Extinction rate of a population with infection, coalescence and erosion

Each site of an infinite chain is empty (0) or holds a particle (1). Strings of adjacent sites change as follows:
1 → 0 at rate 1
10 → 11 and 01 → 11 at rate 0.5 each
11 → 10 and 11 → 01 at rate 0.75 each
10 → 00 and 01 → 00 at rate 0.75 each
Bound the gap α above the empty state: the supremum of the rates at which the mean particle number decays exponentially from every finite start.

Bounds are rounded outwards (lower ones down, upper ones up). Percentages come from the printed bounds.

Let [w] count the occurrences of a pattern w, with * for any site, and let a prime denote the expected rate of change. Empty sites can be eliminated, as in [10] = [1] − [11]. Then
[1]′ = −1.5[1] − [11]
[11]′ = [1] − 6[11] + [1*1] − [111]

Lower bounds. These equations need not close. It is enough to find a combination F, at least a multiple of the particle number, with F′ ≤ −γF in every finite configuration; then α ≥ γ.
- F = [1] has F′ = −1.5[1] − [11]. On the configurations 1, 11, 101, 111, 1001, 1011, 1101, 1111, −F′/F is 1.50, 2.00, 1.50, 2.17, 1.50, 1.83, 1.83, 2.25. In general −F′ − 1.5F = [11] ≥ 0, so α ≥ 1.5.
- F = 30[1] − 7[11] = 23[1] + 7[01] has F′ = −52[1] + 12[11] − 7[1*1] + 7[111]. On the configurations 1, 11, 101, 111, 1001, 1011, 1101, 1111, −F′/F is 1.73, 1.74, 1.85, 1.74, 1.73, 1.82, 1.82, 1.74. In general −F′ − 1.73F = 0.1[1] + 0.11[11] + 7[101] ≥ 0, so α ≥ 1.73.

Upper bounds. Ending the process once its particles span more than 3 sites only speeds the decay. The shapes 1, 11, 101, 111 then have the generator G = [[−3.5,1,0,0], [5,−6,0,1], [5,0,−7,1], [0,5,2.5,−8.5]]. The vector f = (13, 21, 17, 22) has −Gf = (24.5, 39, 32, 39.5) ≤ 1.89f, so α ≤ 1.89. Widths 2, 4, 6, 9, 12 with f optimized give 2.19, 1.781, 1.7441, 1.74061, 1.74052 (the last in 4 s).

An F with F′ ≥ −γF likewise gives α ≤ γ. Linear programs over the patterns up to each length, verified in integers, give:
length | α ≥ | α ≤ | seconds
1 | 1.50 | 2.50 | 0.2
2 | 1.7344 | 1.90 | 0.2
3 | 1.74010 | 1.781 | 0.2
4 | 1.74047 | 1.752 | 0.2
5 | 1.74050 | 1.7438 | 0.3
6 | 1.74050 | 1.74142 | 0.4
8 | 1.74050 | 1.74059 | 10

So 1.74050 ≤ α ≤ 1.74052, a width of 0.0011% of the upper bound. Counts of single sites reach 86% of the upper bound.